Sturmian bounds for He₄H₂⁹⁺ as a piece of the face-centred cubic lattice

Nuclei 1–6, of charges 2, 2, 2, 2, 1, 1, are fixed at (0,1,0), (0,1,2), (1,0,0), (1,0,2), (1,1,1) and (2,2,1), in units of 0.8/√2. An electron in ℝ³, at distances r₁, …, r₆ from them, has H = −½Δ − 2/r₁ − 2/r₂ − 2/r₃ − 2/r₄ − 1/r₅ − 1/r₆ in atomic units. We enclose its ground energy E.

Bounds are rounded outwards (lower ones down, upper ones up), and the ratios Mv/v up for E's lower bound and down for its upper one. Gaps and percentages of −E come from the printed bounds.

The point group C₂v makes the sites within {1–4} equivalent. The table gives the distances Rᵢⱼ, the potential of the other charges Zⱼ, and ⟨H⟩ (rounded up) in each nucleus's own 1s orbital. Distances, overlaps and matrices are shown rounded, but used unrounded.
site | to 1 | to 2 | to 3 | to 4 | to 5 | to 6 | Σ Zⱼ/Rᵢⱼ | 1s energy
1 | 0 | 1.13 | 0.8 | 1.39 | 0.8 | 1.39 | 7.68 | −9.19
5 | 0.8 | 0.8 | 0.8 | 0.8 | 0 | 0.8 | 11.3 | −7.66
6 | 1.39 | 1.39 | 1.39 | 1.39 | 0.8 | 0 | 7.02 | −6.20
Site 1 gives E ≤ −9.19, and merging all 10 units of charge gives E ≥ −50.

In the inner product of −½Δ + k²/2, k/rᵢ = Σₙ Pᵢₙ/n, where Pᵢₙ projects on the n² Sturmians of shell n about site i (hydrogen orbitals, all with exponent k). So H ≥ −k²/2 exactly when K = Σ ZᵢPᵢₙ/n is at most k (Birman–Schwinger). Past shell N, replacing 1/n by 1/(N+1) raises K and gives a lower bound on E, while replacing it by 0 gives an upper bound. As Σₙ Pᵢₙ = 1, either leaves a finite matrix.

For N = 1, K ≤ 5 + ½Σ ZᵢPᵢ₁, and that sum's nonzero eigenvalues are those of Mᵢⱼ = S(Rᵢⱼ)Zⱼ, with the overlap S(R) = (1+kR)e^(−kR). For a positive v, the top one lies between the least and greatest (Mv)ᵢ/vᵢ (Collatz–Wielandt). At k = 6.1, S(0.8) = 0.045, S(1.13) = 0.0080 and S(1.39) = 0.0020. Here are M, with its columns summed over equivalent sites, and a v:
M | 1–4 | 5 | 6 | v | Mv/v
1 | 2.109 | 0.045 | 0.002 | 1 | 2.156
5 | 0.357 | 1 | 0.045 | 1 | 1.403
6 | 0.016 | 0.045 | 1 | 1 | 1.061
So K ≤ 5 + 2.156/2 ≤ 6.1, and E ≥ −18.605.
For the upper bound, K ≥ Σ ZᵢPᵢ₁. At k = 3.2, S(0.8) = 0.275, S(1.13) = 0.124 and S(1.39) = 0.064. Here are M, with its columns summed over equivalent sites, and a v:
M | 1–4 | 5 | 6 | v | Mv/v
1 | 2.927 | 0.275 | 0.064 | 1 | 3.201
5 | 2.202 | 1 | 0.275 | 1 | 3.201
6 | 0.516 | 0.275 | 1 | 0 | –
So K reaches 3.201 ≥ 3.2, and E ≤ −5.12.

More shells, with k tuned, give these bounds in interval arithmetic. Only functions invariant under C₂v are needed, as the ground state is positive.
N | functions | tail 10/(N+1) | lower | upper | gap/(−E) | time
1 | 3 | 5 | −18.4 | −5.1 | 118% | 20 ms
2 | 11 | 10/3 | −12.6 | −8.0 | 41% | 10 ms
3 | 28 | 5/2 | −11.6 | −10.1 | 13% | 10 ms
4 | 56 | 2 | −11.38 | −11.00 | 3.4% | 20 ms
6 | 159 | 10/7 | −11.304 | −11.218 | 0.76% | 30 ms
8 | 344 | 10/9 | −11.287 | −11.248 | 0.35% | 90 ms
12 | 1056 | 10/13 | −11.277 | −11.264 | 0.12% | 1.1 s
15 | 1984 | 5/8 | −11.2748 | −11.2678 | 0.062% | 3.8 s
From N = 8 to 15 the gap falls like N^−2.7. The upper bound passes site 1's −9.19 by N = 3. An uncertified Ritz calculation in 330 Gaussians gives −11.2719.

A cut only misprices the weight beyond it. Here, uncertified, are the N = 15 trial state's weights ⟨Pᵢₙ⟩ in percent, the Gaussians' ⟨1/rᵢ⟩ = −∂E/∂Zᵢ, and the same derivative of the N = 2 lower bound.
site | n=1 | 2 | 3 | 4 | 5 | 6 | n>6 | ⟨1/rᵢ⟩ | at N=2
1 | 17.7 | 30.3 | 31.6 | 14.3 | 3.1 | 1.0 | 2.0 | 1.42 | 2.02
5 | 32.2 | 45.2 | 17.7 | 2.4 | 1.0 | 0.4 | 1.1 | 1.82 | 1.87
6 | 1.4 | 9.8 | 30.6 | 38.4 | 14.5 | 1.1 | 4.2 | 0.876 | 1.32
So ⟨−½Δ⟩ ≈ −11.27 + 8×1.42 + 1.82 + 0.876 ≈ 2.8. Cutting only some sites from 8 shells to 2 drops the lower bound from −11.29 to −12.10 for {1–4} (7.2% of −E), −11.49 for {6} (1.8%) and −11.32 for {5} (0.27%).

Taking one nucleus away, with the others fixed, releases its repulsion less the rise in E:
removed | N | new E | repulsion lost | net energy released
1 | 8 | [−9.002, −8.968] | [15.3656, 15.3657] | [13.058, 13.100]
5 | 13 | [−9.599, −9.585] | 11.25 | [9.560, 9.582]
6 | 13 | [−10.4217, −10.4120] | [7.0235, 7.0236] | [6.160, 6.178]
Losing nucleus 1 provably releases most among these.